A Delsarte–Yudin test of the axes through a Reed–Solomon code of length 3 and dimension 2 over GF(3) as a ground state of 1/r³ on ℝP⁵

N = 9 undirected axes in ℝ⁶ act as classical particles. Two at an angle θ have the distance r = sin θ. The energy E sums 1/r³ over all 36 pairs, and E₀ is its minimum. The candidate is the axes through the values of all polynomials of degree below 2 over GF(3) at 3 fixed points, with each symbol replaced by a vertex of an equilateral triangle centred at 0 and the whole vector normalized.

Bounds are rounded outwards (lower ones down, upper ones up). Unlike other decimals, differences from a bound (also as percentages) use its printed value.

Words that differ in w places have the inner product 1 − (1/2)w. Any 2 symbols determine a word, so inclusion–exclusion counts its partners as 6 at w = 2, 2 at w = 3. For axes these inner products are squared.

With t = cos²θ, a pair has f(t) = 1/(1 − t)^(3/2). The zonal polynomials of ℝP⁵ are P₁ = (6t − 1)/5, P₂ = (80t² − 48t + 3)/35, P₃ = (112t³ − 120t² + 30t − 1)/21, … Decimals are calculated from unrounded values, and then rounded.
t | partners n | f | P₁ | P₂ | P₃
0 | 6 | 1 | −1/5 | 3/35 | −1/21
1/4 | 2 | 1.5396 | 1/10 | −4/35 | 1/28
So E/N = ½ Σ n f = 4.5396. The candidate's structure factors S_k = 1 + Σ n P_k are S₁ = 0, S₂ = 9/7, S₃ = 11/14, so it's a 1-design. Any configuration's S_k are sums of squares, and for h = Σ c_k P_k,
2E/N = 9c₀ − h(1) + Σ n (f − h) + Σ_(k≥1) c_k S_k.
A bound needs h ≤ f and c₁, c₂, … ≥ 0.

Interpolating f at its own 0, 1/4, 1/4 gives Newton coefficients 1, 2.1584, 3.6832, and h = 1.4365 + 2.8729 P₁ + 1.6114 P₂. It proves E₀/N ≥ 3.503, and misses the candidate by (c₂S₂)/2 ≈ 1.04.

With S₁ = 0 the 8 partners have the mean t = 1/16, so Jensen's inequality suggests a tangent there. At t = 1/16, f = 1.1016 and f′ = 1.7626, so the tangent is h = 1.2853 + 1.4689 P₁. The slack f − h = (t − 1/16)² f⁽²⁾(ξ)/2 is nonnegative, like every derivative of f. Hence E₀/N ≥ (9c₀ − h(1))/2 ≈ (9 × 1.2853 − 2.754)/2, and
4.406 ≤ E₀/N ≤ 4.540.

These bounds differ by 0.134, which is 6.0% of the 2.25 saved over random positions. Of the slack, 19.2% comes from t = 0 and 80.8% from t = 1/4. The candidate is not a ground state: numerical descent reaches a verified E/N ≤ 4.426, which is below the candidate's E/N by 0.114, or 85% of the gap. So 4.406 ≤ E₀/N ≤ 4.426.